H₅⁴⁺ as an irregular cluster: a lower bound from the local energy of a combination of Slater functions

An electron moves around these fixed nuclei, with positions (x, y, z) in bohr:
  1: charge 1 at (−2.1, −0.5, −0.3)
  2: charge 1 at (−0.5, 0.5, 1)
  3: charge 1 at (0.7, −0.4, −1)
  4: charge 1 at (0.6, 1.5, −0.3)
  5: charge 1 at (1.3, −1, 0.6)
E is the ground-state energy. In atomic units, without the constant repulsion between the nuclei, H = −∇²/2 + V, where V is the sum over the nuclei of −(charge)/(distance from the nucleus). Write Δ for ∇².
A variational calculation with many Gaussians gives E ≈ −2.5443 (computed). The task is to prove a lower bound without a basis set.

Terms that are alike share a coefficient, and are written as sums:
  Σ is over all the nuclei
  Σ_A is over nucleus 1
  Σ_K is over the pair (3, 5), 1.8 apart
  Σ_L is over the pair (2, 4), 2.0 apart
  Σ_M is over the pair (3, 4), 2.0 apart
  Σ_N is over the pair (1, 2), 2.3 apart
  Σ_P is over the pair (2, 3), 2.5 apart
  Σ_T is over the triple (2, 3, 4)
  Σ_U is over the triple (3, 4, 5)
Inside a sum, a, b and d are the electron's distances from the first, second and third nucleus. So |∇a| = 1 and Δa = 2/a, and c = ∇a·∇b is the cosine of the angle between the directions to the two nuclei. Also r² = x² + y² + z².

For a positive function P, which may have cusps but no kink across a surface, the local energy of φ = P is
  W = Hφ/φ = V − ΔP/(2P).
For any state ψ, integration by parts gives ⟨ψ|H − W|ψ⟩ = ∫|∇ψ − ψ∇φ/φ|²/2 ≥ 0, so E ≥ inf W (Barta's inequality). If P is a linear combination of fixed functions, W ≥ a given bound is one linear constraint on the coefficients for each point, so the best bound comes from linear programs, and needs no integrals. Only a few constraints are active. Adding a multiple of f to P changes W at the rate ((V − W)f − Δf/2)/P. The sum of these rates, weighted by the active constraints' Lagrange multipliers, is the rate at which the best bound starts to change, so it gives the coefficient's sign. The exception is an f that outgrows P far away, as a negative coefficient would then make P negative. Limits are for ε → 0⁺. Where W diverges, the constraint is that its leading coefficient is not negative, and the rates are those of that coefficient. The rates use the printed coefficients. Multipliers and optimized values are only computed. The multipliers add up to 1, apart from those where W diverges, and negligible ones are left out. “Proved” means that P > 0 and W ≥ the bound were verified for all configurations by interval arithmetic on boxes, with 1/r as a coordinate far away, and with each pole bounded through its coefficient. Proved bounds are rounded down, and the gaps and their percentages come from the bounds and E as printed.

Far away, W tends to −k²/2 if P falls off as exp(−kr), so the bound can only approach E if k ≤ √(−2E) ≈ 2.26. Start with equal orbitals on all the nuclei, P = Σ(exp(−2a)). At a nucleus, W has a pole with coefficient 2/P minus the charge. For one nucleus of each kind:
  nucleus 1: P ≈ 1.015, coefficient 0.970
  nucleus 2: P ≈ 1.045, coefficient 0.914
  nucleus 3: P ≈ 1.054, coefficient 0.898
  nucleus 4: P ≈ 1.042, coefficient 0.919
  nucleus 5: P ≈ 1.040, coefficient 0.923
No pole is negative, and E ≥ −3.83 is proved, which leaves a gap of 1.3 to the computed E. W is lowest at (0.3, 0.1, 0.1), 1.3 from nuclei 2 and 3, which is constraint (1).

Each new term comes from a scan of simple ones, with exponents and constants sized from the variational calculation. Every candidate in turn is added, with all the coefficients roughly optimized, and is set aside if that fails or makes them very large. One of the rest is picked by how close its bound comes to the computed E, with a penalty for a long formula. The other candidates shown are sampled afterwards, favouring those that gain, but leaving out any that beat it or nearly tie. Pairs of the candidates shown are tried too, though some may be skipped. A pair is kept only if it looks clearly better than those tried that include the term picked and have no tiny coefficient. These tries are reported only when they are adopted.

Round 1. About 230 candidates are tried for a term βf, including these:
  f = exp(−2√(5 + r²)), Δf = (4r²/(5 + r²) + 2r²/((5 + r²)√(5 + r²)) − 6/√(5 + r²)) exp(−2√(5 + r²)).
  f = Σ_K((a² − b²) exp(−3a)), Δf = Σ_K((−18a + 6b²/a + 9a² − 9b² + 12bc) exp(−3a)).
  f = exp(−2√(1 + r²)), Δf = (4r²/(1 + r²) + 2r²/((1 + r²)√(1 + r²)) − 6/√(1 + r²)) exp(−2√(1 + r²)).
  f = Σ_P(exp(−2a)/(1 + b)), Δf = Σ_P((−4/(a(1 + b)) + 4/(1 + b) − 2/(b(1 + b)²) + 4c/(1 + b)² + 2/(1 + b)³) exp(−2a)).
  f = Σ_N(ab exp(−a − b)), Δf = Σ_N((2a/b + 2b/a − 4a − 4b + 2c + 2ab − 2ac − 2bc + 2abc) exp(−a − b)). It outgrows P far away, so β ≥ 0.
With all the coefficients optimized again:
  f | rate at (1) | best β | bound
  exp(−2√(5 + r²)) | 0.076 | 93 | −3.02
  Σ_K((a² − b²) exp(−3a)) | 0.60 | 0.14 | −3.75
  exp(−2√(1 + r²)) | 1.5 | 6.7 | −3.25
  Σ_P(exp(−2a)/(1 + b)) | 0.15 | 11 | −3.63
  Σ_N(ab exp(−a − b)) | 0.31 | 3.3 | −3.47
Keep exp(−2√(5 + r²)), so that P = Σ(exp(−2a)) + β exp(−2√(5 + r²)).
With β = 90, E ≥ −3.03 is proved, which leaves a gap of 0.49.

Round 2. About 230 candidates are tried for a term γf, including these:
  f = Σ_M(a exp(−2b)), Δf = Σ_M((2/a − 4a/b + 4a − 4c) exp(−2b)). It outgrows P far away, so γ ≥ 0.
  f = Σ_U(exp(−0.67a − 0.67b − 0.67d)).
  f = Σ_N(exp(−0.4a − 1.6b)), Δf = Σ_N((−0.8/a − 3.2/b + 0.16(17 + 8c)) exp(−0.4a − 1.6b)).
  f = Σ_K(exp(−a − b)), Δf = Σ_K((−2/a − 2/b + 2 + 2c) exp(−a − b)).
  f = Σ_K(exp(−1.5a − 1.5b)), Δf = Σ_K((−3/a − 3/b + 4.5 + 4.5c) exp(−1.5a − 1.5b)).
With all the coefficients optimized again:
  f | best γ | bound
  Σ_M(a exp(−2b)) | no gain (meaning under about 1% of what is left to gain)
  Σ_U(exp(−0.67a − 0.67b − 0.67d)) | 2.0 | −2.91
  Σ_N(exp(−0.4a − 1.6b)) | no gain
  Σ_K(exp(−a − b)) | 0.28 | −2.94
  Σ_K(exp(−1.5a − 1.5b)) | 0.46 | −2.94
Keep Σ_U(exp(−0.67a − 0.67b − 0.67d)), so that P = Σ(exp(−2a)) + β exp(−2√(5 + r²)) + γ Σ_U(exp(−0.67a − 0.67b − 0.67d)).
With γ = 2 and β = 70, E ≥ −2.91 is proved, which leaves a gap of 0.37.
At the optimum, the active constraints are:
  (1) (0.24, 1.18, 0.16), 0.67 from nucleus 4: multiplier 0.88
  (2) (−0.2, 0.59, 0.65), 0.47 from nucleus 2: multiplier 0.12

Round 3. So far k = 2. Try other values in P = Σ(exp(−ka)) + β exp(−k√(5 + r²)) + γ Σ_U(exp(−ka/3 − kb/3 − kd/3)), with k/3 rounded up to two digits, optimizing the coefficients for each:
  k = 1.6: −2.96
  k = 1.8: −2.91
  k = 1.9: −2.90
  k = 2: −2.91
  k = 2.1: −2.92
  k = 2.2: −2.94
Keep k = 1.9, so that P = Σ(exp(−1.9a)) + β exp(−1.9√(5 + r²)) + γ Σ_U(exp(−0.64a − 0.64b − 0.64d)).
With γ = 1.5 and β = 50, E ≥ −2.91 is proved, which leaves a gap of 0.37.
At the optimum, the active constraints are:
  (1) (0.25, 1.11, 0.14), 0.68 from nucleus 4: multiplier 0.77
  (2) (−0.19, 0.59, 0.62), 0.50 from nucleus 2: multiplier 0.23

Round 4. About 230 candidates are tried for a term δf, including these:
  f = Σ_L(exp(−1.9a − 0.95b)), Δf = Σ_L((−3.8/a − 1.9/b + 0.9025(5 + 4c)) exp(−1.9a − 0.95b)).
  f = Σ_L((b² − a²) exp(−3b)), Δf = Σ_L((6a²/b − 18b − 9a² + 12ac + 9b²) exp(−3b)).
  f = Σ_A(a² exp(−3a)), Δf = Σ_A((6 − 18a + 9a²) exp(−3a)).
  f = Σ_T(exp(−0.64a − 0.64b − 0.64d)).
  f = Σ_L(ab exp(−3a − 3b)), Δf = Σ_L((2a/b + 2b/a − 6a(2 + c) − 6b(2 + c) + 2c + 18ab(1 + c)) exp(−3a − 3b)).
  f = Σ_P(exp(−1.5a − 1.5b)), Δf = Σ_P((−3/a − 3/b + 4.5 + 4.5c) exp(−1.5a − 1.5b)).
  f = exp(−1.9√(1 + r²)), Δf = (3.61r²/(1 + r²) + 1.9r²/((1 + r²)√(1 + r²)) − 5.7/√(1 + r²)) exp(−1.9√(1 + r²)).
With all the coefficients optimized again:
  f | rates at (1), (2) | weighted sum | best δ | bound
  Σ_L(exp(−1.9a − 0.95b)) | 0.091, 0.23 | 0.12 | 1.5 | −2.79
  Σ_L((b² − a²) exp(−3b)) | 1.9, 0.044 | 1.5 | 0.074 | −2.89
  Σ_A(a² exp(−3a)) | −0.0039, −0.010 | −0.0053 | −0.86 | −2.90
  Σ_T(exp(−0.64a − 0.64b − 0.64d)) | 0.091, 0.055 | 0.083 | 2.7 | −2.81
  Σ_L(ab exp(−3a − 3b)) | 0.012, 0.0060 | 0.011 | 67 | −2.81
  Σ_P(exp(−1.5a − 1.5b)) | −0.0050, 0.041 | 0.0056 | no gain
  exp(−1.9√(1 + r²)) | −0.0072, −0.0053 | −0.0068 | no gain
Keep Σ_L(exp(−1.9a − 0.95b)), so that P = Σ(exp(−1.9a)) + β exp(−1.9√(5 + r²)) + γ Σ_U(exp(−0.64a − 0.64b − 0.64d)) + δ Σ_L(exp(−1.9a − 0.95b)).
With δ = 1.5, γ = 3 and β = 47, E ≥ −2.8 is proved, which leaves a gap of 0.26.
The search went further, but those steps are left out, as each gained little or was not proved.

In all, P = Σ(exp(−1.9a)) + 47 exp(−1.9√(5 + r²)) + 3 Σ_U(exp(−0.64a − 0.64b − 0.64d)) + 1.5 Σ_L(exp(−1.9a − 0.95b))
gives E ≥ −2.8. The gap is 10% of the binding energy, −E.